Cutting a 12-site piece of the triangular lattice into fragments: lower bounds in the Hubbard model

The sites, with one orbital each, lie on a triangular grid:

 1   2
   3   4
         5   6   7   8
       9  10  11  12

The 19 nearest-neighbour bonds are 1–2–…–8, 9–10–11–12, 1–3, 2–4, 5–9, 5–10, 6–10, 6–11, 7–11, 7–12 and 8–12. The Hamiltonian is H = −t Σ hᵢⱼ + U Σ nᵢ↑nᵢ↓, where hᵢⱼ = Σσ (c†ᵢσ cⱼσ + h.c.) hops along a bond. Here t = −1 and U = 4, so energies are in units of |t|.

We bound E₀, the lowest energy of this finite lattice model with 10 electrons, using interacting pieces of at most five sites.

Bounds are rounded outwards (lower ones down, upper ones up), unless marked “about”. Gaps and percentages come from the printed numbers.

From above, the best determinant found, with Sᶻ = 1, gives −8.838 and a Lanczos vector of spin 1 over 627,264 determinants gives E₀ ≤ −10.123, with a hopping energy of −13.1. For a lower bound, put xᵢ = nᵢ − 1 and qᵢ = xᵢ²/2. Since Σxᵢ = −2, the on-site terms equal 4Σqᵢ − 4, and any multiple μ(Σxᵢ + 2) can be subtracted. If H is cut into pieces, E₀ is at least the sum of their lowest eigenvalues, each taken over all electron numbers N and spins S (Anderson's bound).

Start with the bonds. Each term is shared equally among those of the 19 pieces that contain it. Here μ = −3, which leaves a constant of 2. Like pieces share a row.

piece | how many | N, S | energy ≥
h₁₂ + 2q₁ + (4/3)q₂ + (3/2)x₁ + x₂ | 3 | 1, 1/2 | −1.421
h₂₃ + (4/3)(q₂ + q₃) + x₂ + x₃ | 3 | 2, 0 | −1.442
h₄₅ + (4/3)q₄ + q₅ + x₄ + (3/4)x₅ | 3 | 2, 0 | −1.509
h₅₆ + q₅ + q₆ + (3/4)(x₅ + x₆) | 7 | 2, 0 | −1.562
h₅₉ + q₅ + 2q₉ + (3/4)x₅ + (3/2)x₉ | 3 | 2, 0 | −1.450

So E₀ ≥ 2 − 3×1.421 − 3×1.442 − 3×1.509 − 7×1.562 − 3×1.450 = −26.400. The pieces' ground states disagree: ⟨q₈⟩ is 0.179 in {7, 8} but 0.271 in {8, 12} (the symmetry-averaged trial state has 0.120). Moving a little of a term to the piece where it contributes the higher energy raises the sum.

The next table tunes the shares, then adds a free-electron piece that spans the whole graph (its minimum is −Σ|one-electron levels|), and then lets overlapping pieces trade terms Sᵢ·Sⱼ, xᵢxⱼ and longer hops that cancel in the sum. Each entry has its own tuned μ. A piece that lies inside a larger one is dropped. A linking piece is a bond that those rings miss, with its neighbours if that makes at most six.

pieces | how many | sites in each | equal | tuned | free piece | trades | gap/hopping energy | seconds
bonds | 19 | 2 | −26.28 | −25.98 | −14.37 | −14.37 | 32% | 1.2
stars (a site and its neighbours) | 7 | 4–5 | −12.72 | −11.75 | −11.72 | −11.30 | 9.0% | 3.8
connected triples | 29 | 3 | −18.05 | −13.35 | −12.84 | −12.75 | 20% | 7.1
triangles with linking pieces | 9 | 2–3 | −14.88 | −13.72 | −12.90 | −12.88 | 21% | 1.3
connected sets of four | 44 | 4 | −17.30 | −12.17 | −12.08 | −11.67 | 12% | 35
fused triangles (joined in pairs where they share a bond) with linking pieces | 7 | 2–4 | −13.05 | −12.59 | −12.27 | −12.15 | 15% | 1.3

For the stars, the three steps remove 37%, 1% and 16% of the equal shares' gap. Without the free piece, the tuned bonds do worse than simply dropping U, which gives about −15.26.

Here is a whole certificate on the stars, with the shares from the column “tuned” rounded. Here μ = −1.05, which leaves a constant of −1.9. A piece's slack is its mean in the trial state less its bound.

piece | copies | N, S | energy ≥ | slack
h₁₂ + h₁₃ + h₂₃ + 0.85(h₂₄ + h₃₄) + 4q₁ + 3.7(q₂ + q₃) + 1.95q₄ + 1.05x₁ + 0.95(x₂ + x₃) + 0.55x₄ | 1 | 3, 1/2 | −2.155 | 0.221
0.15(h₂₄ + h₃₄) + 0.2h₄₅ + 0.3(q₂ + q₃) + 1.05q₄ + 0.25q₅ + 0.1(x₂ + x₃) + 0.3x₄ + 0.05x₅ | 1 | 4, 1 | −0.315 | 0.094
0.8h₄₅ + 0.75(h₅₆ + h₅,₁₀) + 0.85h₅₉ + 0.25h₆,₁₀ + 0.65h₉,₁₀ + q₄ + 3.45q₅ + 0.9q₆ + 2.85q₉ + 1.5q₁₀ + 0.2x₄ + x₅ + 0.1x₆ + 0.8x₉ + 0.55x₁₀ | 1 | 4, 0 | −2.345 | 0.499
0.15(h₅₆ + h₇,₁₁) + 0.05h₅,₁₀ + 0.3(h₆₇ + h₆,₁₀ + h₆,₁₁) + 0.2h₁₀,₁₁ + 0.1q₅ + 1.6q₆ + 0.45(q₇ + q₁₀) + 0.5q₁₁ − 0.05x₅ + 0.55x₆ + 0.05x₁₀ + 0.15x₁₁ | 1 | 5, 1/2 | −0.755 | 0.211
0.1(h₅₆ + h₆,₁₁) + 0.15h₅₉ + 0.2(h₅,₁₀ + h₆,₁₀) + 0.35h₉,₁₀ + 0.25h₁₀,₁₁ + 0.2q₅ + 0.15q₆ + 1.15q₉ + 1.25q₁₀ + 0.4q₁₁ + 0.05(x₅ + x₆) + 0.25x₉ + 0.4x₁₀ + 0.1x₁₁ | 1 | 4, 0 | −0.754 | 0.152
0.4h₆₇ + 0.2h₆,₁₁ + h₇₈ + h₈,₁₂ + 0.55h₇,₁₁ + 0.85h₇,₁₂ + 0.6h₁₁,₁₂ + 0.4q₆ + 3q₇ + 4q₈ + 0.65q₁₁ + 3.1q₁₂ + 0.05x₆ + 1.05(x₇ + x₈) − 0.05x₁₁ + 0.95x₁₂ | 1 | 4, 0 | −2.318 | 0.214
0.3(h₆₇ + h₇,₁₁) + 0.25h₆,₁₀ + 0.4(h₆,₁₁ + h₁₁,₁₂) + 0.15h₇,₁₂ + 0.55h₁₀,₁₁ + 0.95q₆ + 0.55q₇ + 0.8q₁₀ + 2.45q₁₁ + 0.9q₁₂ + 0.3x₆ + 0.05x₁₀ + 0.85x₁₁ + 0.1x₁₂ | 1 | 4, 0 | −1.261 | 0.288

So E₀ ≥ −1.9 − 2.155 − 0.315 − 2.345 − 0.755 − 0.754 − 2.318 − 1.261 = −11.803. The slacks add up to 1.679, which is this certificate's gap up to rounding, and 30% of that lies in the piece on {4, 5, 6, 9, 10}. The best entry in the table of all the cuts gives −11.30 ≤ E₀ ≤ −10.123.